Casimir bounds for Cr₁₄ as a 14-site fragment of the body-centred cubic lattice

All 14 sites are Cr³⁺ (s = 3/2). H = Σ J Sᵢ·Sⱼ over 24 bonds (model values, cm⁻¹):
J = 16 on 1–3, 2–5, 3–6, 3–8, 5–7, 5–9, 6–10, 7–12, 8–10, 9–12, 10–13, 12–14
J = 8 on 1–4, 2–4, 4–6, 4–7, 4–8, 4–9, 6–11, 7–11, 8–11, 9–11, 11–13, 11–14
Bound E₀, the lowest of its 2.7×10⁸ energies, by splitting H into solvable pieces.

Bounds are rounded outwards (lower ones down, upper ones up). Gaps, the slack and its shares come from the printed numbers.

If H is a sum of pieces, E₀ is at least the sum of their lowest eigenvalues. S(A) sums the spins on the sites A, so S(A)² = Σ s(s+1) + 2Σ Sᵢ·Sⱼ. Two such spins of sizes a and b, coupled to c (written a ⊗ b → c), have S(A)·S(B) = [c(c+1) − a(a+1) − b(b+1)]/2. Images are under the 16 symmetries generated by (7 9), (6 8), (1 2)(3 5)(6 7)(8 9)(10 12)(13 14) and (1 13)(2 14)(3 10)(4 11)(5 12).

Minimizing each bond, E₀ ≥ −12×16×(3/2)×(3/2 + 1) − 12×8×(3/2)×(3/2 + 1) = −1080. That would need S₄·S(1,2,6,7,8,9) = −6×3.75 = −22.5, below its minimum −15.

A star is a site with some of its neighbours. A linear program shares the couplings among stars:
  8 S₄·S(1,2,6,7,8,9) ≥ −8×(3/2)×(9 + 1) = −120; likewise S₁₁·S(6,7,8,9,13,14)
  16 S₃·S(1,6,8) ≥ −16×(3/2)×(9/2 + 1) = −132; likewise S₅·S(2,7,9), S₁₀·S(6,8,13) and S₁₂·S(7,9,14)
So E₀ ≥ −2×120 − 4×132 = −768. Bicliques such as S(4,11)·S(6,7,8,9) gain nothing.

Any state's mean energy bounds E₀ from above. A collinear state with 3, 4, 5, 10, 11, 12 down satisfies every bond and gives −12×36 − 12×18 = −648. In a coupled state Sᵢ acts as gᵢS(A) (projection theorem), with g = 1 at first. Joining A to B adds the energy K times the product S(A)·S(B), where K = Σ J gᵢgⱼ over the bonds between them:
  Align S(1,6,8) to 9/2: g = 1/3.
  Align S(2,7,9) to 9/2: g = 1/3.
  Align S(4,11) to 3: g = 1/2.
  S(2,7,9) with S₅, 9/2 ⊗ 3/2 → 3: product (12 − 24.75 − 3.75)/2 = −8.25, K = 3×16×(1/3) = 16, energy −132; g scales by (24.75 − 8.25)/12 = 11/8 and −3/8.
  S(1,6,8) with S₃, 9/2 ⊗ 3/2 → 3: product (12 − 24.75 − 3.75)/2 = −8.25, K = 3×16×(1/3) = 16, energy −132; g scales by (24.75 − 8.25)/12 = 11/8 and −3/8.
  S(2,5,7,9) with S₁₄, 3 ⊗ 3/2 → 9/2: product (24.75 − 12 − 3.75)/2 = 4.5, K = 0, energy 0; g scales by (12 + 4.5)/24.75 = 2/3 and 1/3.
  S(2,5,7,9,14) with S₁₂, 9/2 ⊗ 3/2 → 3: product (12 − 24.75 − 3.75)/2 = −8.25, K = 2×16×(11/36) + 16×(1/3) = 136/9, energy −374/3; g scales by (24.75 − 8.25)/12 = 11/8 and −3/8.
  S(1,3,6,8) with S₁₃, 3 ⊗ 3/2 → 9/2: product (24.75 − 12 − 3.75)/2 = 4.5, K = 0, energy 0; g scales by (12 + 4.5)/24.75 = 2/3 and 1/3.
  S(1,3,6,8,13) with S₁₀, 9/2 ⊗ 3/2 → 3: product (12 − 24.75 − 3.75)/2 = −8.25, K = 2×16×(11/36) + 16×(1/3) = 136/9, energy −374/3; g scales by (24.75 − 8.25)/12 = 11/8 and −3/8.
  S(1,3,6,8,10,13) with S(2,5,7,9,12,14), 3 ⊗ 3 → 6: product (42 − 12 − 12)/2 = 9, K = 0, energy 0; g scales by 1/2 and 1/2.
  S(1,2,3,5…10,12,13,14) with S(4,11), 6 ⊗ 3 → 3: product (12 − 42 − 12)/2 = −21, K = 10×8×(121/576)×(1/2) + 2×8×(11/48)×(1/2) = 737/72, energy −5159/24.
So E₀ ≤ −2×132 − 2×374/3 − 5159/24 = −17479/24, with S = 3.

method | certified E₀ | relative gap to −747.28
24 bonds | ≥ −1080.00 | 45%
+ 178 stars | ≥ −768.00 | 2.8%
+ 43 bicliques | ≥ −768.00 | 2.8%
+ mixtures of S(A)², S(B)², S(A)·S(B) on pairs, ≤ 6 connected sites, stars or bicliques (0.3 s) | ≥ −768.00 | 2.8%
SDP, ⟨O†O⟩ ≥ 0 for O linear in the spins (22 moments, <0.1 s) | ≥ −1080.01 | 45%
SDP, O quadratic (688 moments, 0.8 s) | ≥ −748.63 | 0.18%
collinear | ≤ −648.00 | 13%
coupled | ≤ −728.29 | 2.5%
matrix-product state (80 multiplets kept, S = 3, 3 s) | ≤ −747.28 | 0

Uncertified ⟨Sᵢ·Sⱼ⟩, averaged over images, in the matrix-product state (coupled state in brackets): −2.84 (−2.75) on 1–3, −2.48 (−2.31) on 1–4, −2.62 (−2.64) on 3–6, −2.36 (−2.21) on 4–6. The last split's slack, −747.28 + 768 = 20.72, divides among its pieces by how far their means in that state (from unrounded correlations) exceed their minima:
piece | mean | minimum | share with images
16 S₃·S(1,6,8) | −129.26 | −132 | 53%
8 S₄·S(1,2,6,7,8,9) | −115.12 | −120 | 47%